Bounds on the spin states of a tetrahedron of two-orbital ions with 11 electrons

The cluster has eight orbitals and 11 electrons, with model parameters in eV:
- ions A, B, C and D: orbitals a and b at ε = 0, with a raised by 1; U = 2.5, J = 0.5
Each atom has Σ εᵢnᵢ + U Σ nᵢ↑nᵢ↓, plus Kanamori's (U − 5J/2)nᵢnⱼ − 2J Sᵢ·Sⱼ + J(c†ᵢ↑c†ᵢ↓cⱼ↓cⱼ↑ + h.c.) for each pair of its orbitals. The hopping −t Σσ (c†ᵢσ cⱼσ + h.c.) has t = 0.6 for A(a)–B(a), B(a)–C(a), C(a)–D(a), A(a)–D(a), A(a)–C(a) and B(a)–D(a).

E(S) is this finite model's lowest energy with total spin S, measured from 20 eV, the rounded minimum without hopping. Which spin is lowest, and how much of the Hilbert space does a proof need?

Bounds are rounded outwards (lower ones down, upper ones up, after a tiny safety margin that can shift even round values). Unless stated otherwise, differences and percentages come from the printed numbers.

Write n(s) for an atom with n electrons and spin s. The atomic multiplets used below are
- A, B, C and D: 1(1/2) at 0 and 1; 2(1) at 2; 2(0) at 2.382, 3 and 4.618; 3(1/2) at 6 and 7; 4(0) at 12

Sort the states of spin S into classes by the multiplet on each atom, merging classes that differ by a symmetry of the bond pattern. If a state's parts have lengths xₖ, then ⟨H⟩ ≥ Σ fₖxₖ² − 2Σ τₖₗxₖxₗ, where fₖ is class k's atomic energy and τₖₗ, for l < k, is the norm of the hopping between two classes. So this comparison matrix's lowest eigenvalue bounds E(S) from below. H also conserves the parity of the electron count in each of {A(a), B(a), C(a), D(a)}, A(b), B(b), C(b) and D(b), so each parity sector can have its own matrix, and E(S) is at least the least of their bounds. Numerically a lowest state lies in (odd, even, even, even, even) for S = 1/2, (even, even, even, odd, even) for S = 3/2 and (odd, odd, even, odd, even) for S = 5/2. There the matrix has nine classes for S = 1/2, nine classes for S = 3/2 and two classes for S = 5/2, of which the table lists the main ones. Hopping within a class lowers f by the amount shown.

class | A B C D | f | τ to earlier rows, S = 1/2 | τ to earlier rows, S = 3/2 | τ to earlier rows, S = 5/2 | x² at the bound, S = 1/2 | true weight
1 | 3(1/2) 3(1/2) 3(1/2) 2(1) | 0 | no such state | – | no such state | – | –
2 | 3(1/2) 3(1/2) 3(1/2) 2(0) | 0.382 | 1.14 within | no such state | no such state | 0.699 | 0.785
3 | 3(1/2) 3(1/2) 3(1/2) 2(0) | 1 | no such state | – | no such state | – | –
4 | 3(1/2) 3(1/2) 3(1/2) 2(1) | 1 | no such state | no such state | 0.600 within | – | –
5 | 3(1/2) 3(1/2) 3(1/2) 2(0) | 1.382 | no such state | 0.923 to 1, 0.715 to 3, 0.568 within | no such state | – | –
6 | 4(0) 3(1/2) 2(1) 2(1) | 2 | no such state | no such state | 1.20 to 4, 0.600 within | – | –
7 | 4(0) 3(1/2) 2(1) 2(0) | 2.382 | no such state | 1.43 to 1, 0.849 to 5, 1.01 within | no such state | – | –
8 | 3(1/2) 3(1/2) 3(1/2) 2(0) | 2.618 | 0.268 to 2, 0.0633 within | no such state | no such state | 0.013 | 0.005
9 | 4(0) 3(1/2) 2(0) 2(0) | 2.764 | 1.94 to 2, 1.48 within | no such state | no such state | 0.257 | 0.205
10 | 3(1/2) 3(1/2) 3(1/2) 2(0) | 3.618 | no such state | 0.218 to 1, 0.169 to 3, 0.268 to 5, 0.0317 within | no such state | – | –
11 | 4(0) 3(1/2) 3(1/2) 1(1/2) | 4 | no such state | 0.949 to 1, 0.735 to 3, 0.826 to 7, 1.20 within | no such state | – | –
12 | 4(0) 3(1/2) 2(1) 2(0) | 4.618 | no such state | 0.338 to 1, 0.134 to 7, 0.849 to 10, 0.195 to 11, 0.616 within | no such state | – | –
13 | 4(0) 3(1/2) 2(0) 2(0) | 5 | 0.338 to 2, 1.43 to 8, 0.190 to 9, 1.03 within | no such state | no such state | 0.014 | 0.005
14 | 4(0) 3(1/2) 3(1/2) 1(1/2) | 5 | 0.239 to 2, 1.01 to 8, 0.300 to 9, 1.04 to 13, 1.20 within | no such state | no such state | 0.014 | 0.0001
the rest | … | … | … | … | … | 0.003 | 0.00003

With their entries unrounded, the whole matrices' lowest eigenvalues are at least −2.048, −1.956 and −0.401. Next, keep all states below a cut in f. Alone they give an upper bound. Keeping their coupling to the rest, whose own block is replaced by floors from its comparison matrix, gives a lower bound. For S = 1/2 the cuts keep 20, 240 and 720 of 1008 states. The last row is a verified diagonalization, and the others took 4.8 s in all.

method | E(1/2) | E(3/2) | E(5/2)
classes by charge alone | ≥ −3.035 | ≥ −2.443 | ≥ −0.690
classes by multiplet | ≥ −2.864 | ≥ −2.201 | ≥ −0.401
classes by multiplet and parity | ≥ −2.864 | ≥ −2.201 | ≥ −0.401
cut at 1 eV | [−2.864, −0.754] | [−2.201, −0.186] | [−0.401, 0.001]
cut at 3 eV | [−1.793, −1.727] | [−1.211, −1.169] | [−0.401, −0.399]
cut at 6 eV | [−1.754, −1.753] | [−1.199, −1.198] | [−0.401, −0.399]
all states | [−1.7537, −1.7536] | [−1.1989, −1.1988] | [−0.4001, −0.3999]

For S = 1/2 the multiplet bound in the sector shown misses the last row's upper end by 0.2944 eV, or 17% of |E(1/2)|, which measures the gain from hopping. Making the true state's couplings between classes all negative accounts for 10% of the unrounded slack; that part is interference around loops of classes. The ground state is a doublet, and the quartet is 554.7 to 554.9 meV higher. Given its upper bound, the rows down to the cut at 3 eV already exclude the other spins shown.

With every hopping scaled, the bound by multiplet and parity and a numerical eigenvector give these brackets.

factor | E(1/2) | E(3/2) | E(5/2) | width/|E(1/2)|
0.25 | [−0.184, −0.105] | [−0.134, −0.081] | [−0.00001, 0.00001] | 75%
0.5 | [−0.828, −0.508] | [−0.570, −0.333] | [−0.00001, 0.00001] | 63%
1.5 | [−5.190, −3.125] | [−4.373, −2.264] | [−1.26816, −1.26815] | 66%
2 | [−7.611, −4.550] | [−6.604, −3.396] | [−2.15154, −2.15153] | 67%